Checking a proposed bound for nine Pauli strings on four qubits

Each site has a spin ½ with Pauli matrices X, Y, Z, and a string is a product of these. A bound on the lowest eigenvalue E₀ is claimed by adding the numbered lines. Is the proof sound, and is the claim true?
  (a) H = −4X₂ + 2Z₂ + 4Z₄ − 4Z₁Y₃ − 4Z₂Z₃ − 3Z₂X₄ − 4Y₂X₄ − 2Y₁Z₃Z₄ + 2X₂X₃Z₄
    (1) −4X₂ + 2Z₂ ≥ −4, as when one string is ±1 the rest have mean 0
    (2) −4Z₂Z₃ − 4Z₁Y₃ ≥ −4√2, as these anticommute
    (3) −3Z₂X₄ − 4Y₂X₄ + 4Z₄ ≥ −4, as when one string is ±1 the rest have mean 0
    (4) 2X₂X₃Z₄ − 2Y₁Z₃Z₄ ≥ −2, as when one string is ±1 the rest have mean 0
    Claim: E₀ ≥ −10 − 4√2
  (b) H = −3X₂ + 3Z₂ − 3Z₄ + 2Z₁Y₃ + 3Z₂Z₃ + 2Z₂X₄ − 2Y₂X₄ + Y₁Z₃Z₄ + 3X₂X₃Z₄
    (1) −3X₂ + 3Z₂ − 2Y₂X₄ ≥ −√22, as these anticommute
    (2) 3Z₂Z₃ + 2Z₁Y₃ ≥ −√13, as these anticommute
    (3) 2Z₂X₄ − 3Z₄ ≥ −√13, as these anticommute
    (4) 3X₂X₃Z₄ + Y₁Z₃Z₄ ≥ −√10, as these anticommute
    Claim: E₀ ≥ −√10 − 2√13 − √22
  (c) H = −3X₂ − Z₂ − 3Z₄ − Z₁Y₃ − Z₂Z₃ + Z₂X₄ − Y₂X₄ + 3Y₁Z₃Z₄ + 2X₂X₃Z₄
    (1) −Z₂ ≥ −1
    (2) −Z₂Z₃ − Z₁Y₃ ≥ −√2, as these anticommute
    (3) −3X₂ + Z₂X₄ − Y₂X₄ − 3Z₄ ≥ −2√5, as these anticommute
    (4) 2X₂X₃Z₄ + 3Y₁Z₃Z₄ ≥ −√13, as these anticommute
    Claim: E₀ ≥ −1 − √2 − 2√5 − √13

Proved bounds are rounded outwards (lower ones down, upper ones up). Percentages come from the rounded numbers as printed.

(a) Line by line:
(1) (−4X₂ + 2Z₂)² = 20, so the minimum is −2√5, not −4. It is reached where no one string is ±1.
(2) (−4Z₂Z₃ − 4Z₁Y₃)² = 32, so the minimum is −4√2.
(3) (−3Z₂X₄ − 4Y₂X₄ + 4Z₄)² = 41, so the minimum is −√41, not −4. It is reached where no one string is ±1.
(4) (2X₂X₃Z₄ − 2Y₁Z₃Z₄)² = 8, so the minimum is −2√2, not −2. It is reached where no one string is ±1.
The left sides add up to H. With lines (1), (3) and (4) corrected, the argument proves only E₀ ≥ −2√5 − 4√2 − √41 − 2√2 = −6√2 − 2√5 − √41 ≥ −19.3606, against the claimed −10 − 4√2 ≈ −15.6569.

For an upper bound, take these blocks side by side (unnormalized, with Z = 1 on ↑):
  (1 − 3i)|↑↑⟩ + 6|↑↓⟩ − 3|↓↑⟩ + (−1 + 6i)|↓↓⟩ on sites 1 and 3, with ⟨X₃⟩ = 9/46, ⟨Z₃⟩ = −27/46, ⟨Y₁Z₃⟩ = −45/46, ⟨Z₁Y₃⟩ = 18/23
  −i|↑↑⟩ + 2|↑↓⟩ − |↓↑⟩ + 5|↓↓⟩ on sites 2 and 4, with ⟨X₂⟩ = 20/31, ⟨Z₂⟩ = −21/31, ⟨Z₄⟩ = −27/31, ⟨X₂Z₄⟩ = −20/31, ⟨Y₂X₄⟩ = ⟨Z₂X₄⟩ = 10/31
A term's mean is the product of its parts' means in the blocks. This gives ⟨H⟩ = −4·(20/31) + 2·(−21/31) + 4·(−27/31) − 4·(18/23) − 4·(−21/31)·(−27/46) − 3·(10/31) − 4·(10/31) − 2·(−45/46)·(−27/31) + 2·(−20/31)·(9/46) = −507/31 ≤ −16.3548. That is below the claimed bound, so the claim is false.

Hence −19.3606 ≤ E₀ ≤ −16.3548, a gap of 18% of the trial energy's depth below the spectrum's mean (at 0). Numerically (uncertified) E₀ ≈ −17.0650, so the lower bound has 76% of the slack.

(b) Line by line:
(1) (−3X₂ + 3Z₂ − 2Y₂X₄)² = 22, so the minimum is −√22.
(2) (3Z₂Z₃ + 2Z₁Y₃)² = 13, so the minimum is −√13.
(3) (2Z₂X₄ − 3Z₄)² = 13, so the minimum is −√13.
(4) (3X₂X₃Z₄ + Y₁Z₃Z₄)² = 10, so the minimum is −√10.
The left sides add up to H. So the proof is sound, and E₀ ≥ −√10 − 2√13 − √22 ≥ −15.0638.

For an upper bound, start from the state with X₂ = Z₄ = 1, Y₁Z₃ = Z₁Y₃ = −1. With c = cos θ and s = sin θ, U = exp(iθG/2) has U†PU = cP + i·sPG if P anticommutes with G. Apply U in turn for
  G = Y₂, c₁ = 21/29, s₁ = −20/29
  G = Z₁Z₂X₃, c₂ = 4/5, s₂ = −3/5
  G = Y₁X₂Y₃, c₃ = 4/5, s₃ = −3/5
  G = Z₂Y₄, c₄ = 12/13, s₄ = 5/13
Only products of the fixed strings have nonzero means in the starting state, so ⟨X₂⟩ = c₁c₂c₄ = 1008/1885, ⟨Z₂⟩ = s₁c₃ = −16/29, ⟨Z₄⟩ = c₄ = 12/13, ⟨Z₁Y₃⟩ = −c₂c₃ = −16/25, ⟨Z₂Z₃⟩ = s₂ = −3/5, ⟨Z₂X₄⟩ = −s₄ = −5/13, ⟨Y₂X₄⟩ = 0, ⟨Y₁Z₃Z₄⟩ = −c₃c₄ = −48/65, ⟨X₂X₃Z₄⟩ = s₃ = −3/5. This gives ⟨H⟩ = −3·(1008/1885) + 3·(−16/29) − 3·(12/13) + 2·(−16/25) + 3·(−3/5) + 2·(−5/13) − 48/65 + 3·(−3/5) ≤ −12.4163.

Hence −15.0638 ≤ E₀ ≤ −12.4163, a gap of 21% of the trial energy's depth below the spectrum's mean (at 0). Numerically E₀ ≈ −13.0498, so the lower bound has 76% of the slack.

(c) Line by line:
(1) (−Z₂)² = 1, so the minimum is −1.
(2) (−Z₂Z₃ − Z₁Y₃)² = 2, so the minimum is −√2.
(3) X₂ and Z₄ commute, and leave the cross term 2(−3X₂)(−3Z₄) = 18X₂Z₄. The square is 20 + 18X₂Z₄, so the minimum is −√38, not −2√5.
(4) (2X₂X₃Z₄ + 3Y₁Z₃Z₄)² = 13, so the minimum is −√13.
The left sides add up to H. With line (3) corrected, the argument proves only E₀ ≥ −1 − √2 − √38 − √13 = −1 − √2 − √13 − √38 ≥ −12.1842, against the claimed −1 − √2 − 2√5 − √13 ≈ −10.4919.

For an upper bound, start from the state with X₂ = Z₁Y₃ = Z₄ = 1, Y₁Z₃ = −1. Apply U in turn for
  G = Y₁X₂Y₃, c₁ = 15/17, s₁ = −8/17
  G = Y₂Z₃, c₂ = 24/25, s₂ = 7/25
  G = Y₂, c₃ = 24/25, s₃ = 7/25
Then ⟨X₂⟩ = c₂c₃ = 576/625, ⟨Z₂⟩ = c₂s₃ = 168/625, ⟨Z₄⟩ = 1, ⟨Z₁Y₃⟩ = c₁c₂ = 72/85, ⟨Z₂Z₃⟩ = s₂c₃ = 168/625, ⟨Z₂X₄⟩ = ⟨Y₂X₄⟩ = 0, ⟨Y₁Z₃Z₄⟩ = −c₁ = −15/17, ⟨X₂X₃Z₄⟩ = s₁c₃ = −192/425. This gives ⟨H⟩ = −3·(576/625) − 168/625 − 3 − 72/85 − 168/625 + 3·(−15/17) + 2·(−192/425) ≤ −10.7000. That is below the claimed bound, so the claim is false.

Hence −12.1842 ≤ E₀ ≤ −10.7000, a gap of 14% of the trial energy's depth below the spectrum's mean (at 0). Numerically E₀ ≈ −10.8902, so the lower bound has 87% of the slack.